Is there a gap in a qutrit chain with the moves 01 ↔ 10, 02 ↔ 20 and 12 ↔ 21?

Each site of an infinite chain has the states |0⟩, |1⟩, |2⟩, and H = Σhᵢ, where hᵢ acts on 2 consecutive sites as 3P₁ + P₂ + P₃ + P₄, with orthogonal projectors on
P₁: |01⟩ − 2|10⟩
P₂: |02⟩ − 3|20⟩
P₃: 3|12⟩ − 2|21⟩
P₄: the span of |11⟩, |22⟩
Bound Δ, the infimum of the positive spectrum over all finite defects and domain walls between zero-energy states.

All bounds are rounded outwards (lower ones down, upper ones up).

The moves conserve the counts N(1) and N(2). Up to period 3, the repeating pattern on which no term acts is 0.

Upper bounds. H maps a finite defect in such patterns only to other shapes and positions of it, and any positive level among these is at least Δ (z is the Bloch phase per step, tried at ±1). A search of hundreds of defects for low levels gave these examples:
- …000 1 000… only hops, in steps of 1. On it 5H = 15 − 6z − 6z⁻¹. At z = 1 this is 3/5.
- …000 2 000… only hops, in steps of 1. On it 10H = 10 − 3z − 3z⁻¹. At z = 1 this is 2/5.

On 3 sites, h₁+h₂ splits the strings on which it acts into connected classes:
001 010 100: [[3,−6,0], [−6,15,−6], [0,−6,12]]/5, eigenvalues 0, 9/5, 21/5
002 020 200: [[1,−3,0], [−3,10,−3], [0,−3,9]]/10, eigenvalues 0, 7/10, 13/10
011 101 110: [[8,−6,0], [−6,15,−6], [0,−6,17]]/5, characteristic polynomial 25x³ − 200x² + 439x − 228, eigenvalues 0.754, 2.61, 4.64
012 021 102 120 201 210: [[168,−60,−156,0,0,0], [−60,53,0,0,−39,0], [−156,0,325,−39,0,0], [0,0,−39,207,0,−60], [0,−39,0,0,195,−156], [0,0,0,−60,−156,352]]/130, eigenvalues 0, 0.678, 0.890, 1.60, 3.28, …
022 202 220: [[11,−3,0], [−3,10,−3], [0,−3,19]]/10, eigenvalues 7/10, 13/10, 2
111 (and 1 more with this spectrum): 2
112 121 211 (and 1 more with this spectrum): [[22,−6,0], [−6,13,−6], [0,−6,17]]/13, eigenvalues 7/13, 19/13, 2

Lower bounds. Let εₘ be the least nonzero level of m consecutive terms with open ends. Terms more than 1 apart commute, so their products are ≥ 0, and ‖h‖ ≤ 3. Squaring the block and adding its translates, as Knabe did, then gives Δ ≥ (mεₘ − 3)/(m − 1), which no length below makes positive. Gosset and Mozgunov's weights j(m + 1 − j) on the terms give (28/27)(ε₆ − 9/28) at m = 6. A semidefinite program also finds a γ for which H² − γH splits into positive m-term pieces and positive distant products, so Δ ≥ γ.
m | largest matrix | εₘ ≥ | in the class of | Gosset–Mozgunov | unknowns in the program | γ | seconds
2 | 6 | 7/13 | 112 | none | 5 | 0.144 | 0.04
3 | 12 | 0.4471 | 0112 | none | 47 | 0.399999 | 0.05
4 | 30 | 0.4162 | 00112 | none | – | not run | 0.02
5 | 90 | 0.4046 | 000112 | none | – | not run | 0.04
6 | 210 | 0.3999 | 0000112 | 0.0813 | – | not run | 0.2

A short certificate, checked exactly, is M = (70/97){h₁,h₂} + (27/97){h₂,h₃} + {h₁,h₃} + ΣᵢΣ_P aᵢ(P) g(P) Pᵢ ≥ 0, where h = Σg(P) P:
projector | g | a₁, a₂, a₃ | g − Σa
P₁ | 3 | 3/4, 5/4, 3/5 | 2/5
P₂ | 1 | 21/97, 3/10, 81/970 | 2/5
P₃ | 1 | −1/2, 2/3, 13/30 | 2/5
P₄ | 1 | −1/3, 2/3, 4/15 | 2/5
The anticommutators have total weight 1 at each distance up to 2, as in H², and farther terms commute and have products ≥ 0. So the translates of M add up to at most H² − (2/5)H, and Δ ≥ 2/5. On the tightest classes of connected states on which a term acts, M is
0002 0020 0200 2000: [[81,−324,243,0], [−324,1506,−1812,630], [243,−1812,4089,−2520], [0,630,−2520,1890]]/9700, eigenvalues 0 (×2), 0.114, 0.666
the 12 strings connected to 0012: eigenvalues 0, 0.00101, 0.0581, 0.283, 0.422, …
the 12 strings connected to 0112: eigenvalues 0.00483, 0.257, 0.467, 1.02, …
the 12 strings connected to 0122: eigenvalues 0.00937, 0.241, 0.465, 0.631, …

The certificate meets the last defect's level, so Δ = 2/5 exactly.